A sum of squares for spinless fermions on a triangular prism

The c are fermion operators, and n = c†c. There are N particles. Enclose the lowest eigenvalue E₀ of
  (a) H = −2n₁n₂ − 2n₁n₃ − 2n₁n₄ − 2n₂n₃ − 2n₂n₅ − 2n₃n₆ − 2n₄n₅ − 2n₄n₆ − 2n₅n₆ − (c†₁c₂ + c†₁c₃ − c†₁c₄ + c†₂c₃ − c†₂c₅ − c†₃c₆ + c†₄c₅ + c†₄c₆ + c†₅c₆ + h.c.); N = 2
  (b) H = 4n₁n₂ + 4n₁n₃ + 4n₁n₄ + 4n₂n₃ + 4n₂n₅ + 4n₃n₆ + 4n₄n₅ + 4n₄n₆ + 4n₅n₆ − (c†₁c₂ + c†₁c₃ + c†₁c₄ + c†₂c₃ + c†₂c₅ + c†₃c₆ + c†₄c₅ + c†₄c₆ + c†₅c₆ + h.c.); N = 4

Bounds are rounded outwards (lower ones down, upper ones up). Unless stated otherwise, percentages come from the rounded numbers as printed.

(a) The aim is to write the energy as a constant plus squares A†A, whose means cannot be negative. H is unchanged by complex conjugation and the site permutations (1 5 3 4 2 6) and (1 2)(4 5). Average the ground state over the group that these generate, and write ≃ between operators that then have equal means. Then H ≃ −12c†₁c₂ + 6c†₁c₄ − 12n₁n₂ − 6n₁n₄. Take
  A₁ = n₂c†₅ − n₅c†₂
    A₁†A₁ = n₂ + n₅ − 2n₂n₅ + (c†₂c₅ + h.c.) ≃ 2n₁ + 2c†₁c₄ − 2n₁n₄
  A₂ = n₄ − n₅ − c†₄c₅ + c†₅c₄ (a G condition, as squares of one-body operators are called)
    A₂†A₂ = 2n₄ + 2n₅ − 4n₄n₅ − (2c†₄c₅ + h.c.) ≃ 4n₁ − 4c†₁c₂ − 4n₁n₂
  (Σn − 2) ≃ −2 + 6n₁, whose mean is 0
Let W = 3A₁†A₁ + 3A₂†A₂ − 3(Σn − 2), and compare it with the energy term by term:
operator | coefficient in W | in H
c†₁c₂ | 3·(−4) = −12 | −12
c†₁c₄ | 3·2 = 6 | 6
n₁n₂ | 3·(−4) = −12 | −12
n₁n₄ | 3·(−2) = −6 | −6
n₁ | 3·2 + 3·4 − 3·6 = 0 | 0
1 | −3·(−2) = 6 | 0
So H ≃ W − 6. As ⟨W⟩ ≥ 0, E₀ ≥ −6.

For an upper bound, take the state (unnormalized; a ket lists its sites' occupations, and its own creation operators stand in the order of those sites):
  3|100100⟩ + 2|100010⟩ + 2|100001⟩ + 2|010100⟩ + 3|010010⟩ + 2|010001⟩ + 2|001100⟩ + 2|001010⟩ + 3|001001⟩ on sites 1, 2, 3, 4, 5 and 6, with ⟨c†₁c₂⟩ = ⟨c†₁c₃⟩ = ⟨c†₂c₃⟩ = ⟨c†₄c₅⟩ = ⟨c†₄c₆⟩ = ⟨c†₅c₆⟩ = 16/51, ⟨c†₁c₄⟩ = ⟨c†₂c₅⟩ = ⟨c†₃c₆⟩ = ⟨n₁n₂⟩ = ⟨n₁n₃⟩ = ⟨n₂n₃⟩ = ⟨n₄n₅⟩ = ⟨n₄n₆⟩ = ⟨n₅n₆⟩ = 0, ⟨n₁n₄⟩ = ⟨n₂n₅⟩ = ⟨n₃n₆⟩ = 3/17
This gives −12·(16/51) = −64/17 from the hopping and −6·(3/17) = −18/17 from the interaction. So ⟨H⟩ = −82/17 ≤ −4.8235.

Hence −6 ≤ E₀ ≤ −4.8235, a gap of 31% of the energy that the trial state gains by hopping (3.765). Numerically (uncertified) E₀ ≈ −4.8284, so the lower bound has over 99% of the slack. Of the unrounded lower bound's slack in the ground state, in shares rounded to add up, the squares in turn hold 85%, 15%.

(b) Average as before. Then H ≃ −12c†₁c₂ − 6c†₁c₄ + 24n₁n₂ + 12n₁n₄. Take
  A₁ = 8c†₁ + 14c†₃ − 6n₁c†₃ − 8n₂c†₁ − 9n₂c†₃
    A₁†A₁ = 260 − 196n₁ − 235n₂ − 196n₃ + 172n₁n₂ + 132n₁n₃ + 171n₂n₃ − 108n₁n₂n₃ − (64c†₁c₃ − 64n₂c†₁c₃ + h.c.) ≃ 260 − 627n₁ − 128c†₁c₂ + 475n₁n₂ + 128n₁c†₂c₃ − 108n₁n₂n₃
  A₂ = 8 − 10n₁ + 4c†₁c₄ − 5c†₄c₁ + 2n₁n₄ − 5n₂n₃ + n₅n₆
    A₂†A₂ = 64 − 35n₁ + 16n₄ − 45n₁n₄ − 55n₂n₃ + 17n₅n₆ + 100n₁n₂n₃ − 20n₁n₅n₆ − 20n₁n₂n₃n₄ + 4n₁n₄n₅n₆ − 10n₂n₃n₅n₆ − (48c†₁c₄ − 5n₂n₃c†₁c₄ + n₅n₆c†₁c₄ + h.c.) ≃ 64 − 19n₁ − 96c†₁c₄ − 38n₁n₂ − 45n₁n₄ + 100n₁n₂n₃ − 20n₁n₂n₆ + 8n₂n₃c†₁c₄ − 16n₁n₂n₃n₄ − 10n₁n₂n₄n₅
  A₃ = 2n₅ − 4c†₁c₂ − c†₂c₅ − 4c†₃c₂ + 2n₁n₃ − 2n₂n₅
    A₃†A₃ = 32n₂ + 5n₅ − 16n₁n₂ + 4n₁n₃ − 16n₂n₃ − 5n₂n₅ + 8n₁n₃n₅ − 8n₁n₂n₃n₅ − (8n₁c†₂c₃ + 16n₂c†₁c₃ + 8n₃c†₁c₂ + 8n₅c†₁c₂ + 8n₅c†₂c₃ + 2n₁n₃c†₂c₅ + h.c.) ≃ 37n₁ − 28n₁n₂ − 5n₁n₄ − 64n₁c†₂c₃ − 32n₄c†₁c₂ + 8n₁n₂n₆ − 4n₂n₃c†₁c₄ − 8n₁n₂n₃n₄
  A₄ = c†₃c†₄ + 8c†₃c†₆ (a Q condition, as squares of pairs c†c† are called)
    A₄†A₄ = 65 − 65n₃ − n₄ − 64n₆ + n₃n₄ + 64n₃n₆ − (8c†₄c₆ − 8n₃c†₄c₆ + h.c.) ≃ 65 − 130n₁ − 16c†₁c₂ + 64n₁n₄ + n₁n₅ + 16n₄c†₁c₂
  (Σn − 4) ≃ −4 + 6n₁, whose mean is 0
Let W = A₁†A₁ + A₂†A₂ + 2A₃†A₃ + 4A₄†A₄ + 182(Σn − 4):
operator | in W | in 16H
c†₁c₂ | −128 + 4·(−16) = −192 | −192
c†₁c₄ | −96 | −96
n₁n₂ | 475 − 38 + 2·(−28) = 381 | 384
n₁n₄ | −45 + 2·(−5) + 4·64 = 201 | 192
n₁ | −627 − 19 + 2·37 + 4·(−130) + 182·6 = 0 | 0
n₁c†₂c₃ | 128 + 2·(−64) = 0 | 0
n₁n₂n₃ | −108 + 100 = −8 | 0
n₁n₂n₆ | −20 + 2·8 = −4 | 0
n₂n₃c†₁c₄ | 8 + 2·(−4) = 0 | 0
n₁n₂n₃n₄ | −16 + 2·(−8) = −32 | 0
n₁n₂n₄n₅ | −10 | 0
n₄c†₁c₂ | 2·(−32) + 4·16 = 0 | 0
n₁n₅ | 4 | 0
1 | 260 + 64 + 4·65 + 182·(−4) = −144 | 0
So 16H ≃ W + 144 + 3n₁n₂ − 9n₁n₄ − 4n₁n₅ + 8n₁n₂n₃ + 4n₁n₂n₆ + 32n₁n₂n₃n₄ + 10n₁n₂n₄n₅. As ⟨W⟩ ≥ 0 and products of n's have means in [0, 1] and the other terms in [−½, ½], E₀ ≥ (144 − 9 − 4)/16 = 131/16 = 8.1875.

For an upper bound, take the state:
  2|111100⟩ + 2|111010⟩ + 2|111001⟩ − 5|110101⟩ − 5|110011⟩ + 5|101110⟩ − 5|101011⟩ + 2|100111⟩ + 5|011110⟩ + 5|011101⟩ + 2|010111⟩ + 2|001111⟩ on sites 1, 2, 3, 4, 5 and 6, with ⟨c†₁c₂⟩ = ⟨c†₁c₃⟩ = ⟨c†₂c₃⟩ = ⟨c†₄c₅⟩ = ⟨c†₄c₆⟩ = ⟨c†₅c₆⟩ = 1/6, ⟨c†₁c₄⟩ = ⟨c†₂c₅⟩ = ⟨c†₃c₆⟩ = 20/87, ⟨n₁n₂⟩ = ⟨n₁n₃⟩ = ⟨n₂n₃⟩ = ⟨n₄n₅⟩ = ⟨n₄n₆⟩ = ⟨n₅n₆⟩ = 31/87, ⟨n₁n₄⟩ = ⟨n₂n₅⟩ = ⟨n₃n₆⟩ = 1/3
This gives −12·(1/6) − 6·(20/87) = −98/29 from the hopping and 24·(31/87) + 12·(1/3) = 364/29 from the interaction. So ⟨H⟩ = 266/29 ≤ 9.1725.

Hence 8.1875 ≤ E₀ ≤ 9.1725, a gap of 29% of the energy that the trial state gains by hopping (3.379). Numerically E₀ ≈ 9.1716, so the lower bound has over 99% of the slack. The squares hold 6%, 11%, 4%, 4%, and the leftover terms 75%.